Sums of squares for a spin-½ chain of period two with XXX, ZXX and Z terms

Each cell n ∈ ℤ has two spins ½, with Pauli matrices (Xₙ, Yₙ, Zₙ) and (X′ₙ, Y′ₙ, Z′ₙ), and

H = Σₙ [X′ₙXₙ₊₁X′ₙ₊₁ + 1.5 (Z′ₙXₙ₊₁X′ₙ₊₁ + Z′ₙ)].

Bound the ground-state energy per cell, e, by writing H as a constant plus squares.

Bounds are rounded outwards (lower ones down, upper ones up), but values after ≈ are rounded to the nearest. Gaps come from the printed numbers.

Term by term, e ≥ −4. Anticommuting terms do better: (X′₁X₂X′₂ + 1.5Z′₁X₂X′₂ + 1.5Z′₂)² = 5.5, so e ≥ −√5.5 ≥ −2.346.

A square A†A has a nonnegative mean, and a Pauli string's lies in [−1, 1]. Write ≃ for equality once summed over translates.
A = 9 + 6Z′₂ + 4X′₁X₂X′₂ + 6Z′₁X₂X′₂ has A†A = 169 + 108Z′₂ + 72X′₁X₂X′₂ + 108Z′₁X₂X′₂ ≃ 169 + 108Z′₁ + 72X′₁X₂X′₂ + 108Z′₁X₂X′₂.
The summand of H is then ≃ (1/72) A†A − 169/72, so e ≥ −169/72 ≈ −2.3472. That does no better than the anticommuting sets.

Matrix-product states of bond dimension χ give e ≤ −2.317697 (χ = 2) and −2.317700 (χ = 4 to 32). The best product state found has −2.311115, which puts the correlation energy at about 0.006585. Gaps to −2.317700 below are fractions of that.

A semidefinite program finds the best squares built from all strings, of limited length, in a window of sites (ordered 1, 1′, 2, …), with leftover terms of H bounded by their size:

most factors | most sites spanned | window | strings | e ≥ | gap | time
1 | 1 | 4 | 13 | −4 | 255× | 0.02 s
1 | 1 | 12 | 37 | −4 | 255× | 0.03 s
2 | 2 | 4 | 40 | −2.346 | 430% | 0.03 s
2 | 2 | 10 | 112 | −2.333 | 232% | 0.1 s
2 | 3 | 6 | 100 | −2.3189 | 18% | 0.1 s
3 | 3 | 4 | 112 | −2.346 | 430% | 0.09 s
3 | 3 | 6 | 208 | −2.31871 | 15% | 0.2 s
2 | 3 | 10 | 184 | −2.31782 | 1.8% | 0.4 s
3 | 3 | 8 | 304 | −2.317711 | 0.17% | 0.9 s
3 | 3 | 12 | 496 | −2.317703 | 0.046% | 3 s

So −2.317703 ≤ e ≤ −2.317700. The lower bound comes from the row (3, 3, 12), by a separate certificate that is not printed.

uncertified mean | best row's optimum | trial state
X′ₙXₙ₊₁X′ₙ₊₁ | −0.469 | −0.469
Z′ₙXₙ₊₁X′ₙ₊₁ | −0.526 | −0.526
Z′ₙ | −0.706 | −0.706